Is there a complete gap above band 2 of a rectangular lattice with plane group pg?

An atom in the infinite continuum has H = −∇² + V with

V = −3 cos x + 2.5 sin x cos y − sin 2y.

The coordinates are the phases bᵢ·r of the cell's reciprocal basis, so ∇² = ∂x² + 2∂y², with energies in units of ħ²b₁²/2m. Reciprocal vectors G = (h, j) have integer entries, and |G|² = h² + 2j². Bound Δ = min E₃(k) − max E₂(k), over the whole Brillouin zone of the primitive cell.

Bounds are rounded outwards (lower ones down, upper ones up), and squared distances are rounded up. Percentages and bounds on Δ come from the printed numbers, unless marked “before rounding” or “by slope”.

Term by term V ≥ −(3×1 + 2.5×1 + 1×1) = −6.5, and subdividing the cell proves V ≥ v = −4.58. Treated as separate oscillators (uncertified), the wells give Δ ≈ 2.6.

well at (in units of π) | per primitive cell | V | curvatures κ | quanta √(2κ) | lowest level
(0.19, 1.19) | 2 | −4.57 | 3.26, 10.1 | 2.55, 4.49 | −1.05

Symmetry and time reversal leave 1/4 of the zone, a quadrilateral with corners Γ = (0, 0), X = (1/2, 0), Y = (0, 1/2) and S = (1/2, 1/2), where |k|² ≤ 3/4. Plane waves up to a cutoff give upper bounds. On the rest H(k) ≥ d(G) = (|G| − |k|max)² − 4.58. If every d exceeds 0.5, subtracting Σ V|G⟩⟨G|V/(d − 0.5) over them (Schur) gives a lower matrix, whose levels below 0.5 are lower bounds at every k. Where a coarse search puts the edges, the two matrices give:

G² up to | waves | least d | E₂ at Γ | E₃ at (1/2, 1/10)
4 | 11 | (√6 − 0.866)² − 4.58 ≈ −2.1 | ≤ −0.89, no lower bound | ≤ 0.41, no lower bound
11 | 27 | (√12 − 0.866)² − 4.58 ≈ 2.2 | [−1.23, −0.98] | [0.032, 0.120]
22 | 51 | (√24 − 0.866)² − 4.58 ≈ 11.7 | [−1.02140, −1.02104] | [0.09854, 0.09910]
44 | 101 | (√48 − 0.866)² − 4.58 ≈ 32.2 | [−1.02124, −1.02123] | [0.09877, 0.09879]

With 101 waves, the symmetry points and corners show that Δ ≤ 0.1 + 1.03 = 1.13:

k | levels for V = 0 | lower bands, roughly | E₂ | E₃
Γ | 0, 1 (×2) | −2.1 | [−1.03, −1.02] | [0.10, 0.11]
X | 1/4 (×2), 9/4 (×6) | −2.1 | [−1.03, −1.02] | [0.09, 0.10]
Y | 1/2 (×2), 3/2 (×4) | −1.7 | [−1.72, −1.71] | [0.41, 0.42]
S | 3/4 (×4) | −1.7 | [−1.72, −1.71] | [0.39, 0.40]

In between, use that H(k) − |k|² is affine in k. Cut the domain into six cells and freeze the two lowest states of each centre. Their top Ritz value is at least E₂ and convex in k, so the corners prove E₂ ≤ −0.85:

corners | top Ritz value there
Γ, (0, 1/4), (1/4, 1/4) | −0.85, −1.24, −1.21
Γ, X, (1/4, 1/4) | −0.89, −0.89, −1.13
(0, 1/4), Y, (1/4, 1/4) | −1.25, −1.65, −1.23
(1/4, 1/4), Y, S | −1.23, −1.61, −1.61
(1/4, 1/4), X, (1/2, 1/4) | −1.21, −0.85, −1.24
(1/4, 1/4), (1/2, 1/4), S | −1.23, −1.25, −1.65

For E₃, cut the domain afresh, and in each cell add to the lower matrix a large multiple of the projector on the centre's two lowest states. That has rank two, so the least eigenvalue μ is still at most E₃. For any point c, μ − |k − c|² is concave in k, so its least value at the corners bounds the whole cell. With rounded entries this gives E₃ ≥ −0.03:

corners | μ there | c | squared distance to c | least difference
Γ, (0, 1/4), (1/4, 1/4) | −0.01, 0.13, 0.11 | (0.05, 0.05) | 0.01, 0.09, 0.12 | −0.02
Γ, X, (1/4, 1/4) | 0.05, 0.04, 0.04 | (0.26, 0.07) | 0.08, 0.07, 0.07 | −0.03
(0, 1/4), Y, (1/4, 1/4) | 0.14, 0.37, 0.11 | (0.19, 0.25) | 0.04, 0.17, 0.01 | 0.10
(1/4, 1/4), Y, S | 0.11, 0.33, 0.30 | (1/4, 1/4) | 0, 0.19, 0.19 | 0.11
(1/4, 1/4), X, (1/2, 1/4) | 0.11, −0.02, 0.11 | (0.46, 0.04) | 0.14, 0.01, 0.09 | −0.03
(1/4, 1/4), (1/2, 1/4), S | 0.11, 0.12, 0.34 | (0.36, 0.25) | 0.02, 0.02, 0.15 | 0.09

Conversely, E₂ ≥ −1.021240 at Γ and E₃ ≤ 0.098522 at about (0.500, 0.082), found by the bisection below, so Δ ≤ 1.119762. The slack is the distance to that, as a share of its size. Now bisect the worst cell repeatedly, each half keeping its parent's bound if that is better. Here the corner values and distances aren't rounded. For comparison, the last column uses only that √(E + 4.58) has slope at most 1 in k, with at least as many cells.

cells | max E₂ ≤ | min E₃ ≥ | Δ ≥ | slack | time | Δ ≥, by slope
2 + 2 | −0.58 | −0.23 | 0.35 | 69% | 31 ms | −2.76
6 + 6 | −0.85 | −0.02 | 0.83 | 26% | 0.1 s | −1.08
24 + 24 | −0.999 | 0.073 | 1.072 | 4.3% | 0.6 s | 0.09
100 + 100 | −1.0208 | 0.0968 | 1.1176 | 0.19% | 2.7 s | 0.67
400 + 400 | −1.021233 | 0.098514 | 1.119747 | 0.0013% | 11 s | 0.93

So 1.119747 ≤ Δ ≤ 1.119762, and the gap is complete. Before rounding, the cutoff's uncertainty in the two levels behind the upper bound makes up 86% of this interval. Discarding the cells whose bounds rule them out puts the maximum within 0.036 of Γ and the minimum within 0.12 of (0.5, 0.082), up to symmetry, so the gap is indirect. The oscillator estimate is about 2.3 times the gap.

The same proof at other depths gives:

V scaled by | max E₂ | min E₃ | Δ
0.25 | [0.84, 0.85] | [0.86, 0.87] | [0.01, 0.03]
0.5 | [0.38, 0.39] | [0.82, 0.83] | [0.43, 0.45]
0.75 | [−0.27, −0.26] | [0.55, 0.56] | [0.81, 0.83]
1 | [−1.021240, −1.021233] | [0.098514, 0.098522] | [1.119747, 1.119762]